Raising a lower bound with T1 and T2 operators, a few at a time: the π electrons of azete with its C1–H5 bond stretched to 1.25 Å

Azete (C₃H₃N, SMILES C1=CN=C1, with its heavy atoms numbered from the left), with its C1–H5 bond stretched from 1.07 to 1.25 Å. Bond lengths in Å: C1–C2 1.33; N–C4 1.27. We keep 4 electrons in 4 atom-centred combinations of RHF/6-31G* orbitals, and freeze the other 24. They are 1 = p(C1), 2 = p(C2), 3 = p(N), 4 = p(C4).

Let a_p and b_p remove an up and a down electron from orbital p, and E_pq = a_p†a_q + b_p†b_q. Then H = Σ h_pq E_pq + ½ Σ (pq|rs) (E_pq E_rs − δ_qr E_ps) is defined by these rounded integrals, with h_pq = h_qp and (pq|rs) = (qp|rs) = (rs|pq). Any others are set to zero. That can drop small repulsion integrals, apart from their mean field, which we add to h. With that and the rounding, this H is only a model of the active space. Energies are in millihartree.
h11 = −1246, h22 = −1271, h33 = −1400, h44 = −1272, h12 = −150, h13 = −1, h14 = −106, h23 = −97, h24 = −20, h34 = −162
(11|11) = 617, (11|22) = 339, (11|33) = 237, (11|44) = 299, (22|22) = 624, (22|33) = 304, (22|44) = 247, (33|33) = 726, (33|44) = 361, (44|44) = 626
(12|12) = 6, (14|14) = 3, (23|23) = 2, (34|34) = 7
(11|12) = −9, (11|13) = 6, (11|24) = 4, (22|12) = −9, (22|13) = 3, (22|14) = 2, (22|23) = −2, (22|34) = 2, (33|13) = 8, (33|24) = 5, (33|34) = −12, (44|13) = 3, (44|14) = −2, (44|23) = 2, (44|24) = 2, (44|34) = −8

E₀ is the lowest energy of this finite-basis H for 4 electrons with total spin 0. ⟨H⟩ is linear in the moments γ_pq = ⟨E_pq⟩ and Γ(pq|rs) = ⟨E_pq E_rs⟩ − δ_qr γ_ps, the spin-free one- and two-electron reduced density matrices (RDMs). As H is real, we can take the state to be real, with γ_pq = γ_qp and Γ(pq|rs) = Γ(rs|pq) = Γ(qp|sr). Minimizing ⟨H⟩ over all values of the moments that meet a chosen set of necessary conditions is a semidefinite program, and gives a lower bound (the variational 2-RDM method, or bootstrap).

Our operators are the excitations E_pq, the triplet excitations M_pq = √6 b_p†a_q, the singlet pairs S_pq = b_q a_p + b_p a_q, the triplet pairs T_pq = √6 a_q a_p, the hole pairs S† and T†, and c_p = √2 a_p and c†. The square roots only clear fractions. Averaging a state over all directions of its spin leaves γ and Γ unchanged, so we always do so, for trial states too. Then γ and Γ determine the averages of our operators' products, through ⟨a_p†a_q⟩ = γ_pq/2, ⟨a_p†b_r†b_s a_q⟩ = [2Γ(pq|rs) + Γ(ps|rq)]/6 and ⟨a_p†a_r†a_s a_q⟩ = [Γ(pq|rs) − Γ(ps|rq)]/6, and the same with a and b exchanged.

The N-representability conditions that we impose are:
- Sum rules, two for the number of electrons and one for the total spin: Σ γ_pp = 4, Σ_r Γ(pq|rr) = 3γ_pq and Σ_r Γ(pr|rq) = 0.
- The square O†O has ⟨O†O⟩ ≥ 0 for every real combination O of the operators in a chosen basis, so that their moment matrix ⟨A†B⟩ is positive semidefinite. It has a block for each type of operator, and the constant 1 counts as type E. Complete blocks give the P (S, T), Q (S†, T†) and G (E, M) conditions.

For a cubic operator O, the three-body terms cancel in the anticommutator {O†, O} = O†O + OO†, which we take as its square. So ⟨{O†, O}⟩ ≥ 0 is one more condition on the same moments (Erdahl). Cubic operators in the basis get blocks of their own, with entries ⟨{A†, B}⟩. The blocks Ec and Ma hold the products E_pq c_r (spin 1/2) and M_pq a_r (spin 3/2), and if complete they give the T2 condition. Sc and Ta hold S_pq c_r (spin 1/2) and T_pq a_r (spin 3/2), and give T1. Not all are independent, as S_pq c_r + S_qr c_p + S_rp c_q = 0.

This H is small enough to diagonalize, so we do that first. To make a trial state, we take the main kets of the exact lowest state, and optimize and round their amplitudes. This trial state, which we don't normalize, gives an upper bound. In its kets, pq creates the singlet pair a_p†b_q† + a_q†b_p†, and pp creates a_p†b_p†.
ψ = 200|12 34⟩ + 159|12 33⟩ + 137|11 34⟩ + 125|22 34⟩ + 116|11 33⟩ + 105|12 44⟩ + 88|22 33⟩ + 65|11 44⟩ + 63|22 44⟩ − 35|23 44⟩ − 25|14 22⟩ + 18|24 33⟩ − 16|13 44⟩ − 13|14 23⟩ − 11|13 22⟩ − 8|11 23⟩ + 8|11 24⟩ − 5|11 22⟩ − 5|33 44⟩
Its energy is U ≈ −3828.930, and its correlation energy, counted from the determinant of its most occupied natural orbitals, is 68. The orbitals hold 1.03, 0.97, 1.12 and 0.89 electrons, each rounded separately. By the gap we mean U minus the lower bound, and by a gain or loss a rise or fall of the lower bound. We also use E₀ to judge our progress and decide when to stop.

We start with every linear and quadratic operator in the basis. The bound is then −3829.601.

At each step we look for single operators or small groups that would rule out the current minimizer, and shortlist them, mainly by cheap estimates that use ψ. We try each candidate by solving again, and keep the one that raises the bound most per operator. Those that we show or work through are picked afterwards: the winner, and a sample that favours large gains and violations. Choices are made before rounding, and ties or very near ties are broken arbitrarily. Gains, losses and computed bounds follow from the rounded gaps, so a very small gain or loss shows as zero. Moments, matrix entries, weights and other diagnostics are each rounded from unrounded values, so they can disagree in the last digits, or show as zero when small. Numbers are computed in floating point unless they are called proved. Proved bounds are rounded outwards, and the windows between them come from the printed numbers, as do percentages. By the minimizer we mean the optimal moments, taken near their analytic centre if they aren't unique.

The dual solution is a certificate: it writes ⟨H⟩ as the bound plus nonnegative terms, such as weighted squares. A term's slack is its value in ψ, so the slacks add up to the gap and show where the bound, or ψ, falls short. In a tight certificate, an operator's square can therefore have a large weight only if the operator nearly annihilates ψ. A certificate's split into squares isn't unique, so squares that we quote in different places can come from different splits.

Step 1. The gap is 0.671. We try 10 candidates, and show 7.
Terms with most slack, taking at most one from each block: the square of E44 + 0.66 E22 + 0.4 E34 − 1.97 + … with weight 153 has 0.14; the square of M22 + 0.91 M11 + 0.29 M41 − 0.29 M23 + … with weight 18 has 0.11; the square of S11 − 0.59 S12 − 0.46 S44 + 0.46 S24 + … with weight 4.3 has 0.031.
Gains from some candidates: M11a2, M12a4, M32a3, M32a4 and M41a3 → 0.081; M11a2, M22a3, M32a3 and M41a3 → 0.029; M11a2, M22a3, M32a3, M41a3 and M41a4 → 0.075; M11a4, M32a4, M33a4 and M41a3 → 0.003; M11a4, M32a4, M33a4, M41a3 and M42a3 → 0.091; S13c4, S14c3, S24c1, S24c3 and S44c2 → 0.084; S13c4, S22c4, S24c3, S33c1 and S44c1 → 0.093.
A larger group can help where its members can't. So when progress is slow, we may also add many of a block's operators at once, and repeatedly drop those that the certificate needs least. Of the groups along the way that are small enough for one step (never over 14) and keep over 15% of the gain that the pruning starts with, we take the one that gains most per operator. Blocks that are hardly violated or lack fewer than four operators are left out. A dash means that the operators added gain too little to be worth pruning, or that pruning left no such group.
block | lowest eigenvalue if complete | missing operators | gain from all | group left by pruning | its gain | per operator
Ec | −0.018 | 64 | 0.657 | – | – | –
Ma | −0.025 | 24 | 0.547 | M12a3, M21a3, M21a4, M22a4, M32a4, M33a4, M41a3 | 0.312 | 0.045
Sc | −0.030 | 24 | 0.547 | S11c4, S13c2, S22c3, S22c4, S23c1, S33c1, S44c2 | 0.312 | 0.045
We keep M12a3, M21a3, M21a4, M22a4, M32a4, M33a4 and M41a3.

If a square averages to −v at the minimizer, forcing it up to zero should raise the bound by about kv²/2, where k is its stiffness. A new operator often gains more than that, since it allows other squares too. One extra solve gives the stiffness of every square: 1/k = gᵀ(∇²Φ)⁻¹g, where g is the gradient of that average with respect to the independent moments, and Φ = −μ Σ log det is the interior-point solver's barrier, summed over the blocks and scalar inequalities, at the central path's point with μ = gap/200.

Step 2. The gap is 0.359. We try 23 candidates, and show 7.
add | lowest eigenvector of the enlarged matrix | eigenvalue −v | eigenvector's square in ψ | k | kv²/2 | gain
M11a2, M12a4 | 0.7 M11a2 + 0.4 M33a4 − 0.3 M21a4 − 0.3 M12a4 + … | −0.0047 | 0.0013 | 2200 | 0.024 | 0.035
M23a4, M43a4 | 0.6 M23a4 − 0.5 M43a4 + 0.4 M21a3 + 0.3 M12a3 + … | −0.0043 | 0.00092 | 1300 | 0.012 | 0.029
M31a2 | 0.8 M33a4 − 0.3 M21a3 + 0.3 M31a2 − 0.3 M12a3 + … | −0.00026 | 0.00024 | 23000 | 0.001 | 0.003
M31a4 | 0.6 M21a3 + 0.6 M12a3 − 0.4 M33a4 + 0.3 M31a4 + … | −0.0010 | 0.00095 | 17000 | 0.009 | 0.016
M42a3 | 0.8 M33a4 + 0.4 M32a4 + 0.3 M42a3 − 0.2 M41a3 + … | −0.0029 | 0.00084 | 3600 | 0.015 | 0.033
M42a4 | 0.9 M33a4 + 0.3 M21a3 − 0.3 M41a3 + 0.1 M42a4 + … | −0.0012 | 0.00034 | 6200 | 0.004 | 0.005
M43a4 | 0.6 M33a4 − 0.5 M21a3 − 0.4 M12a3 + 0.4 M43a4 + … | −0.0012 | 0.0013 | 8400 | 0.006 | 0.016
We keep M42a3, which takes two electrons from p(C2) and p(N) and puts one into p(C4).

Step 3. The gap is 0.326. We try 20 candidates, and show 8.
Slack in each block or other part of the certificate, leaving out any that rounds to zero: E 0.200, M 0.067, S 0.009, S† 0.022, T 0.009, T† 0.009, Ma 0.010.
Terms with most slack: the square of E44 + 0.98 E11 + 0.5 E22 − 2.47 + … with weight 259 has 0.10; the square of M43 + 0.94 M33 + 0.7 M22 + 0.62 M11 + … with weight 13 has 0.041.
add | eigenvector | −v | in ψ | k | kv²/2 | gain
M11a2 | 0.7 M11a2 + 0.6 M21a3 + 0.4 M12a3 + 0.2 M33a4 + … | −0.0029 | 0.00032 | 3300 | 0.014 | 0.014
M12a4 | 0.5 M33a4 + 0.5 M21a4 + 0.5 M12a4 + 0.4 M42a3 + … | −0.0022 | 0.00020 | 6300 | 0.015 | 0.015
M21a2 | 0.7 M33a4 − 0.5 M21a3 − 0.4 M12a3 − 0.2 M21a2 + … | −0.00011 | 0.00074 | 21000 | <0.001 | 0.001
M23a4 | 0.6 M33a4 − 0.5 M21a3 − 0.4 M12a3 + 0.4 M23a4 + … | −0.00058 | 0.0018 | 5300 | 0.001 | 0.003
M31a4 | 0.7 M21a3 + 0.6 M12a3 + 0.3 M31a4 + 0.2 M32a4 + … | −0.0012 | 0.0012 | 9500 | 0.007 | 0.009
M41a4 | 0.7 M33a4 − 0.5 M21a3 − 0.4 M12a3 − 0.03 M41a4 + … | −0.00011 | 0.00040 | 89000 | 0.001 | 0.001
M42a4 | 0.6 M33a4 + 0.5 M21a3 + 0.4 M12a3 + 0.2 M42a4 + … | −0.0023 | 0.00025 | 3200 | 0.008 | 0.008
M43a4 | 0.8 M33a4 − 0.4 M21a3 − 0.3 M12a3 + 0.2 M43a4 + … | −0.00033 | 0.00030 | 37000 | 0.002 | 0.005
We keep M12a4, which takes two electrons from p(C2) and p(C4) and puts one into p(C1). To see why M21a4 and M12a4 go together, note that (M21a4)†|22 34⟩ = −(M12a4)†|11 34⟩. These kets have amplitudes 125 and 137 in ψ, so they cancel in the adjoint of M21a4 + 0.91 M12a4. Its square averages to 0.041 in ψ, against 0.81 for M21a4 alone. The new certificate has M12a4 in the square of M21a4 + 0.95 M12a4 + 0.75 M42a3 + 0.28 M12a3 + …, with weight 3.9, and its cross terms with M12a4 supply 2.0 of the coefficient 4 of Γ(22|34) in ⟨H⟩.

Step 4. The gap is 0.311. We try 18 candidates, and show 7.
add | eigenvector | −v | in ψ | k | kv²/2 | gain
M11a2 | 0.7 M11a2 − 0.4 M21a4 − 0.4 M12a4 + 0.3 M21a3 + … | −0.0035 | 0.00046 | 3200 | 0.020 | 0.021
M13a4 | 0.8 M13a4 − 0.3 M21a3 + 0.3 M12a4 + 0.3 M21a4 + … | −0.0024 | 0.0013 | 4500 | 0.013 | 0.015
M23a4 | 0.5 M12a4 + 0.5 M21a4 + 0.4 M21a3 − 0.3 M23a4 + … | −0.00040 | 0.00051 | 11000 | 0.001 | 0.002
M31a2 | 0.5 M31a2 − 0.4 M21a4 − 0.4 M12a4 − 0.4 M42a3 + … | −0.00064 | 0.00020 | 9600 | 0.002 | 0.005
M31a3 | 0.5 M21a3 + 0.4 M12a3 + 0.4 M12a4 − 0.03 M31a3 + … | −0.00024 | 0.00029 | 68000 | 0.002 | 0.004
M32a3 | 0.5 M42a3 + 0.4 M21a4 + 0.4 M32a4 + 0.2 M32a3 + … | −0.0028 | 0.00034 | 4100 | 0.016 | 0.022
M42a4 | 0.4 M42a3 + 0.4 M21a4 + 0.4 M32a4 − 0.2 M42a4 + … | −0.0034 | 0.00035 | 3400 | 0.020 | 0.027
We keep M42a4, which takes two electrons from p(C2) and p(C4) and puts one into p(C4).

Step 5. The gap is 0.284. We try 18 candidates, and show 8.
add | eigenvector | −v | in ψ | k | kv²/2 | gain
M11a2 | 0.7 M11a2 − 0.4 M33a4 − 0.3 M12a4 − 0.3 M21a4 + … | −0.00053 | 0.00018 | 12000 | 0.002 | 0.003
M11a3 | 0.6 M12a4 + 0.5 M21a4 + 0.4 M42a3 − 0.04 M11a3 + … | −0.00032 | 0.00035 | 72000 | 0.004 | 0.005
M13a4, M23a4 | 0.6 M13a4 − 0.5 M21a3 + 0.4 M23a4 − 0.3 M12a3 + … | −0.0037 | 0.00031 | 4100 | 0.028 | 0.047
M13a4, M23a4, M43a4 | 0.6 M13a4 + 0.6 M23a4 − 0.4 M21a3 − 0.2 M43a4 + … | −0.0041 | 0.00033 | 3700 | 0.031 | 0.056
M31a2 | 0.7 M31a2 − 0.4 M21a3 − 0.3 M33a4 − 0.3 M12a3 + … | −0.0021 | 0.00011 | 2000 | 0.004 | 0.005
M31a3 | 0.5 M33a4 − 0.5 M42a3 − 0.5 M32a4 + 0.06 M31a3 + … | −0.00084 | 0.00071 | 30000 | 0.011 | 0.017
M31a4 | 0.4 M12a3 + 0.4 M21a3 + 0.4 M32a4 + 0.4 M31a4 + … | −0.0027 | 0.0017 | 12000 | 0.044 | 0.055
M43a4 | 0.6 M21a3 − 0.6 M33a4 + 0.5 M12a3 − 0.2 M43a4 + … | −0.00048 | 0.00051 | 22000 | 0.003 | 0.006
We keep M31a4, which takes two electrons from p(C1) and p(C4) and puts one into p(N). Note that M31a4|12 44⟩ = −M41a3|12 33⟩. These kets have amplitudes 105 and 159 in ψ, so they cancel in M31a4 + 0.66 M41a3. Its square averages to 0.19 in ψ, against 0.84 for M31a4 alone. The new certificate has M31a4 in the square of M32a4 + 0.95 M42a3 + 0.88 M21a3 + 0.7 M31a4 + 0.66 M41a3 + …, with weight 9.3.

Step 6. The gap is 0.229. We try 14 candidates.
Slack by part: E 0.067, M 0.078, S 0.015, S† 0.011, T 0.005, T† 0.005, Ma 0.048.
Terms with most slack: the square of M43 + 0.98 M33 − 0.74 M21 + 0.58 M22 + … with weight 19 has 0.05; the square of E11 + 0.61 E22 + 0.52 E44 − 2.13 + … with weight 313 has 0.041; the square of M32a4 + 0.95 M42a3 + 0.93 M21a3 + 0.89 M12a3 + … with weight 8.8 has 0.040.
As a check, we then solve for each operator not yet in block Ma, with these gains: M11a2 → 0.018; M11a3 → 0.042; M11a4 → 0.000; M13a4 → 0.013; M21a2 → 0.030; M22a3 → 0.038; M23a4 → 0.009; M31a2 → 0.007; M31a3 → 0.047; M32a3 → 0.018; M41a2 → 0.018; M41a4 → 0.042; M43a4 → 0.030.
The best of these is also the best of our candidates. We keep M31a3, which takes two electrons from p(C1) and p(N) and puts one into p(N). The new certificate has M31a3 in the square of M41a3 + 0.99 M31a4 + 0.47 M12a3 + 0.18 M31a3 + …, with weight 13.

Step 7. The gap is 0.182. We try 12 candidates, and show 8.
add | eigenvector | −v | in ψ | k | kv²/2 | gain
M11a2 | 0.7 M33a4 − 0.6 M11a2 − 0.3 M41a3 − 0.2 M42a3 + … | −0.00070 | 0.00011 | 22000 | 0.005 | 0.010
M13a4 | 0.6 M13a4 + 0.4 M31a4 + 0.4 M41a3 + 0.4 M33a4 + … | −0.0015 | 0.00015 | 3500 | 0.004 | 0.009
M21a2 | 0.6 M21a2 + 0.5 M21a3 + 0.4 M12a3 − 0.3 M32a4 + … | −0.00093 | 0.00021 | 7700 | 0.003 | 0.005
M22a3 | 0.7 M33a4 + 0.5 M12a4 + 0.4 M21a4 + 0.1 M22a3 + … | −0.00072 | 0.00016 | 9300 | 0.002 | 0.003
M31a2 | 0.7 M31a2 − 0.4 M21a3 − 0.3 M12a3 − 0.3 M33a4 + … | −0.0022 | 0.00012 | 1900 | 0.005 | 0.005
M32a3 | 0.7 M33a4 − 0.5 M32a3 − 0.3 M41a3 − 0.3 M42a4 + … | −0.00064 | 0.00012 | 28000 | 0.006 | 0.010
M41a2 | 0.8 M41a2 + 0.3 M41a3 + 0.3 M21a4 − 0.2 M21a3 + … | −0.0018 | 0.00039 | 3900 | 0.006 | 0.007
M41a4 | 0.5 M41a4 − 0.5 M21a3 − 0.4 M12a3 + 0.4 M31a3 + … | −0.00077 | 0.00016 | 11000 | 0.003 | 0.005
We keep M11a2, which takes two electrons from p(C1) and p(C2) and puts one into p(C1).

Step 8. The gap is 0.172. We try 13 candidates, and show 6.
add | eigenvector | −v | in ψ | k | kv²/2 | gain
M13a4 | 0.6 M13a4 + 0.5 M41a3 + 0.4 M31a4 − 0.4 M21a3 + … | −0.0018 | 0.00012 | 2200 | 0.004 | 0.010
M13a4, M23a4 | 0.5 M13a4 + 0.4 M23a4 − 0.4 M21a3 + 0.3 M33a4 + … | −0.0029 | 0.00027 | 3900 | 0.016 | 0.031
M22a3 | 0.6 M11a2 + 0.4 M41a3 + 0.3 M12a4 + 0.1 M22a3 + … | −0.00077 | 0.00021 | 13000 | 0.004 | 0.008
M23a4 | 0.6 M23a4 + 0.4 M33a4 − 0.4 M21a3 − 0.3 M12a3 + … | −0.0018 | 0.00067 | 7600 | 0.012 | 0.025
M31a2 | 0.7 M31a2 − 0.4 M12a3 − 0.4 M21a3 + 0.3 M11a2 + … | −0.0019 | 0.00009 | 2500 | 0.005 | 0.011
M41a2 | 0.7 M41a2 + 0.5 M11a2 + 0.2 M41a3 + 0.2 M21a4 + … | −0.0023 | 0.00051 | 4600 | 0.012 | 0.019
We keep M23a4, which takes two electrons from p(N) and p(C4) and puts one into p(C2).

Step 9. The gap is 0.147. We try 12 candidates, and show 7.
add | eigenvector | −v | in ψ | k | kv²/2 | gain
M13a4 | 0.5 M13a4 + 0.5 M33a4 − 0.4 M21a3 + 0.3 M31a4 + … | −0.00071 | 0.00011 | 12000 | 0.003 | 0.006
M21a2 | 0.5 M21a2 + 0.4 M12a3 + 0.4 M21a3 + 0.3 M31a4 + … | −0.00045 | 0.00010 | 14000 | 0.001 | 0.002
M22a3 | 0.5 M41a3 − 0.4 M21a3 + 0.4 M33a4 + 0.1 M22a3 + … | −0.00037 | 0.00021 | 23000 | 0.002 | 0.003
M22a3, M43a4 | 0.6 M43a4 + 0.5 M41a3 + 0.4 M31a4 + 0.2 M12a3 + … | −0.00087 | 0.00013 | 13000 | 0.005 | 0.009
M31a2 | 0.6 M31a2 + 0.5 M11a2 − 0.3 M12a3 − 0.3 M33a4 + … | −0.00055 | 0.00014 | 13000 | 0.002 | 0.004
M41a2 | 0.6 M11a2 + 0.5 M41a2 + 0.4 M41a3 − 0.3 M21a3 + … | −0.00042 | 0.00019 | 12000 | 0.001 | 0.003
M41a4 | 0.5 M41a4 − 0.4 M12a3 − 0.4 M21a3 + 0.3 M31a3 + … | −0.00041 | 0.000089 | 19000 | 0.002 | 0.002
We keep M13a4, which takes two electrons from p(N) and p(C4) and puts one into p(C1). The new certificate has M13a4 in the square of M33a4 − 0.45 M21a3 − 0.45 M11a2 + 0.22 M13a4 − 0.2 M12a3 + …, with weight 22, and its cross terms with M13a4 supply 1.9 of the coefficient 10 of Γ(24|33) in ⟨H⟩.

Step 10. The gap is 0.141. We try 10 candidates, and show 7.
Terms with most slack: the square of E11 + 0.64 E22 + 0.46 E44 − 2.09 + … with weight 325 has 0.036; the square of M43 − 0.92 M21 + 0.88 M33 + 0.78 M22 + … with weight 11 has 0.029.
add | eigenvector | −v | in ψ | k | kv²/2 | gain
M11a3 | 0.5 M21a3 + 0.4 M12a3 − 0.4 M21a4 + 0.09 M11a3 + … | −0.00023 | 0.00019 | 24000 | 0.001 | 0.001
M21a2 | 0.5 M21a2 + 0.4 M41a3 + 0.3 M21a3 − 0.3 M33a4 + … | −0.00027 | 0.000063 | 22000 | 0.001 | 0.001
M22a3, M31a2, M43a4 | 0.5 M41a3 + 0.5 M43a4 − 0.4 M13a4 + 0.3 M31a2 + … | −0.0014 | 0.00020 | 7400 | 0.007 | 0.015
M22a3, M43a4 | 0.6 M43a4 + 0.5 M41a3 − 0.4 M13a4 + 0.3 M23a4 + … | −0.0012 | 0.00022 | 7000 | 0.005 | 0.008
M31a2 | 0.6 M31a2 + 0.5 M11a2 + 0.4 M41a3 − 0.3 M12a3 + … | −0.00074 | 0.00017 | 16000 | 0.004 | 0.008
M41a2 | 0.7 M11a2 + 0.4 M41a2 − 0.4 M33a4 − 0.3 M12a3 + … | −0.00023 | 0.00010 | 37000 | 0.001 | 0.003
M41a4 | 0.5 M41a4 − 0.4 M41a3 − 0.3 M21a3 − 0.3 M12a3 + … | −0.00024 | 0.000057 | 29000 | 0.001 | 0.001
We keep M31a2, which takes two electrons from p(C1) and p(C2) and puts one into p(N). The new certificate has M31a2 in the square of M11a2 + 0.81 M41a3 + 0.53 M31a4 + 0.32 M31a2 + …, with weight 16, and its cross terms with M31a2 supply 5.4 of the coefficient 8 of Γ(11|24) in ⟨H⟩.

Step 11. The gap is 0.133. We try 9 candidates, and show 8.
Slack by part: E 0.052, M 0.045, S 0.012, S† 0.011, Ma 0.013.
add | eigenvector | −v | in ψ | k | kv²/2 | gain
M11a3 | 0.5 M33a4 − 0.5 M12a4 − 0.4 M21a4 + 0.08 M11a3 + … | −0.00027 | 0.00015 | 39000 | 0.001 | 0.002
M11a3, M22a3 | 0.5 M41a3 + 0.5 M22a3 + 0.4 M11a3 − 0.3 M13a4 + … | −0.00065 | 0.00014 | 18000 | 0.004 | 0.007
M11a3, M43a4 | 0.6 M43a4 + 0.5 M41a3 − 0.3 M13a4 + 0.3 M31a4 + … | −0.00077 | 0.00016 | 12000 | 0.004 | 0.007
M21a2 | 0.6 M21a2 − 0.4 M33a4 + 0.3 M21a3 + 0.3 M31a2 + … | −0.00029 | 0.000054 | 21000 | 0.001 | 0.002
M22a3, M43a4 | 0.6 M43a4 + 0.5 M41a3 − 0.4 M13a4 + 0.3 M31a4 + … | −0.00089 | 0.00018 | 8600 | 0.003 | 0.007
M41a2 | 0.5 M33a4 + 0.4 M32a4 − 0.4 M41a2 − 0.3 M21a3 + … | −0.00023 | 0.00015 | 48000 | 0.001 | 0.003
M41a4 | 0.5 M41a4 + 0.4 M31a3 + 0.4 M33a4 − 0.3 M21a3 + … | −0.00024 | 0.000051 | 32000 | 0.001 | 0.002
M43a4 | 0.5 M31a4 + 0.4 M41a3 + 0.4 M43a4 + 0.4 M32a4 + … | −0.00040 | 0.00013 | 29000 | 0.002 | 0.004
We keep M43a4, which takes two electrons from p(N) and p(C4) and puts one into p(C4).

Step 12. The gap is 0.129. We try 5 candidates.
add | eigenvector | −v | in ψ | k | kv²/2 | gain
M11a3 | 0.5 M41a3 + 0.5 M43a4 + 0.3 M31a4 − 0.1 M11a3 + … | −0.00036 | 0.00013 | 34000 | 0.002 | 0.003
M21a2 | 0.6 M21a2 − 0.4 M33a4 + 0.4 M11a2 − 0.4 M32a4 + … | −0.00020 | 0.000049 | 56000 | 0.001 | 0.001
M22a3 | 0.5 M41a3 + 0.5 M43a4 + 0.3 M31a4 + 0.1 M22a3 + … | −0.00041 | 0.00015 | 24000 | 0.002 | 0.003
M41a2 | 0.5 M33a4 − 0.4 M21a3 − 0.4 M11a2 − 0.3 M41a2 + … | −0.00010 | 0.00010 | 140000 | 0.001 | 0.001
M41a4 | 0.5 M41a4 − 0.4 M11a2 + 0.4 M33a4 + 0.4 M31a3 + … | −0.00018 | 0.000050 | 76000 | 0.001 | 0.001
We keep M11a3, which takes two electrons from p(C1) and p(N) and puts one into p(C1).

At step 11 we also tried adding many operators at once and pruning them, but got no better small group. With 18 operators added, the bound is −3829.056 and the gap is 0.126. We stop here, after trying two more steps and undoing them, because they gain little per operator. The first one's best candidate, M41a2, would gain only 0.001. Adding many operators at once and pruning them gives no better small group.

To judge what completing one block would gain, we can add up kv²/2 over the negative eigenvectors that it would have at the last minimizer:
block | lowest eigenvalue | Σ kv²/2 | gain
Ec | −0.0038 | 0.16 | 0.112
Ma | −0.00028 | 0.002 | 0.002
Sc | −0.00032 | 0.002 | 0.002
Ta | 0 | 0 | 0.000
Completing every cubic block would leave a gap of 0.014.

The sum-of-squares certificate for the conditions that we chose, rounded to rational numbers and verified in exact arithmetic, proves E₀ ≥ −3829.057. These are some of its main squares:
weight | operator | slack
389 | E11 + 0.7 E22 + 0.35 E44 − 2.05 + … | 0.035
37 | S12 − 0.79 S22 − 0.76 S11 + 0.28 S23 + … | 0.007
31 | M33a4 − 0.66 M11a2 − 0.48 M21a3 − 0.22 M12a3 + … | 0.002
16 | M41a3 + 0.78 M31a4 + 0.61 M11a2 + 0.45 M32a4 + … | 0.002
13 | M21a3 + 0.98 M12a3 − 0.75 M11a2 + 0.29 M31a4 + … | 0.005
13 | M42a3 + 0.93 M21a4 + 0.88 M32a4 + 0.84 M12a4 + … | 0.002
The operator S12 − S11 takes an electron from the antibonding combination of p(C2) and p(C1), φ2 − φ1 (where φ_p is orbital p), which holds only 0.11 electrons. So its square averages to only 0.16 in ψ, against 1.4 for S12 alone.
Note that M12a3|22 34⟩ = −M21a3|11 34⟩. These kets have amplitudes 125 and 137 in ψ, so they cancel in M12a3 + 0.91 M21a3. Its square averages to 0.031 in ψ, against 0.81 for M12a3 alone.
Note that (M42a3)†|12 44⟩ = −(M32a4)†|12 33⟩. These kets have amplitudes 105 and 159 in ψ, so they cancel in the adjoint of M42a3 + 0.66 M32a4. Its square averages to 0.19 in ψ, against 0.84 for M42a3 alone.

With the trial state, we have proved −3829.057 ≤ E₀ ≤ −3828.930, a window of 0.127, or 0.19% of ψ's correlation energy. Our earlier diagonalization gave E₀ ≈ −3828.944, so the lower bound is off by 0.113 and the upper by 0.014.